Three electrons in a harmonic trap with a barrier, in one dimension

Three electrons (ħ = m = 1) move in the continuum on the whole line, in the potential v(x) = 0.25x² + 3 exp(−x²). They have the softened Coulomb repulsion w(r) = 2/√(r² + 1). E is the lowest doublet, and E′ the lowest quartet.

Bounds, including those on v, orbital energies and Onsager's cost, are rounded outwards (lower ones down, upper ones up). Gaps and the percentage recovered come from the printed numbers.

Cutting the line at ±7 with Neumann conditions can only lower E, and v ≥ 12.250 outside. With one, two or three electrons out there, their repulsion dropped and the rest bounded as below, the energy is at least 3.741 + 12.250 = 15.991, 1.550 + 2 × 12.250 = 26.050 or 3 × 12.250 = 36.750. So a lower bound for |x| < 7 holds on the whole line, up to 15.991.

Inside the cuts, orbitals 1 to 5 have energies of at least 1.550, 1.611, 2.713, 2.999, 3.804. Dropping w gives E ≥ 2 × 1.550 + 1.611 = 4.711.

Onsager: w is positive definite, so the three electrons with countercharges 1.1, 0.5 and 1.1 at −2, 0 and 2 have energy ≥ 0, self-terms included. In place of their repulsion, v gains 1.1w(|x + 2|) + 0.5w(|x|) + 1.1w(|x − 2|), at a cost of ½(3 + 1.1² + 0.5² + 1.1²)w(0) + 1.1w(2) + 1.21w(4) ≤ 7.241. The new levels inside the cuts give E ≥ 2 × 4.539 + 4.591 − 7.241 = 6.428, recovering 63% of w's effect (about 2.73).

A preliminary trial state gives E ≤ 7.45. Bazley's inequality w ≥ P[P(w + c)⁻¹P]⁻¹P − c holds for any projection P and shift c > 0. If P keeps the orbital products with energy under the cutoff 7.45 + 3c, all others stay at or above 7.45, and a finite matrix gives the bound. Projected singly, the pairs in the orbitals (1,1,2), even or odd under exchange, would trade means for harmonic means:
pair | number | ⟨w⟩ | 1/⟨1/(w + 0.05)⟩ − 0.05
(1,1) even | 1 | 1.122 | 0.858
(1,2) odd | 1.5 | 1.115 − 0.512 ≈ 0.603 | 0.567
(1,2) even | 0.5 | 1.115 + 0.512 ≈ 1.627 | 1.540
First order is about 4.711 + 1.122 + 1.5 × 0.603 + 0.5 × 1.627 ≈ 7.551. The cutoff 7.6 keeps 25 doublets and gives 7.433. The best trial state's main configurations in the first eight orbitals have these uncertified weights.
orbitals | energy | in that matrix's lowest state | in the best trial state
(1,1,2) | 2 × 1.550 + 1.611 = 4.711 | 0.9404 | 0.9352
(1,2,3) | 1.550 + 1.611 + 2.713 = 5.874 | 0.0289 | 0.0279
(1,1,4) | 2 × 1.550 + 2.999 = 6.099 | 0.0174 | 0.0177
(1,2,5) | 1.550 + 1.611 + 3.804 = 6.965 | 0.0076 | 0.0089
(1,3,4) | 1.550 + 2.713 + 2.999 = 7.262 | 0.0029 | 0.0038
(2,3,3) | 1.611 + 2 × 2.713 = 7.037 | 0.0019 | 0.0028
(2,4,4) | 1.611 + 2 × 2.999 = 7.609 | left out | 0.0014
all others | – | 0.0009 | 0.0023

Rayleigh–Ritz with walls at ±7 gives upper bounds, and gaps are relative to w's effect, 2.73.
c | cutoff | Neumann states | lower | upper | gap | time
0.05 | 7.6 | 25 | 7.433 | 7.454 | 0.77% | 30 ms
0.7 | 9.55 | 62 | 7.4430 | 7.4465 | 0.13% | 30 ms
1.5 | 11.95 | 159 | 7.44474 | 7.44534 | 0.022% | 50 ms
3 | 16.45 | 521 | 7.445096 | 7.445164 | 0.0025% | 0.14 s
5 | 22.45 | 1426 | 7.445135 | 7.445147 | 0.00044% | 1.1 s
So 7.445135 ≤ E ≤ 7.445147. The trial state has ⟨Σw⟩ ≈ 2.63 and largest natural occupations 1.973, 0.996, 0.020, 0.007.

The same method encloses the other state.
state | bound without w (inside the cuts) | main orbitals and weight | lower | upper | minus E
lowest quartet | 5.874 | (1,2,3), 94% | 8.2010204 | 8.2010258 | [0.7558734, 0.7558908]

Other repulsions give:
w | E | E′ − E
0.2/√(r² + 1) | [4.99392, 4.99394] | [1.12215, 1.12219]
0.5/√(r² + 1) | [5.41410, 5.41414] | [1.06009, 1.06015]
1/√(r² + 1) | [6.10406, 6.10412] | [0.95729, 0.95737]
3/√(r² + 1) | [8.73072, 8.73078] | [0.56599, 0.56614]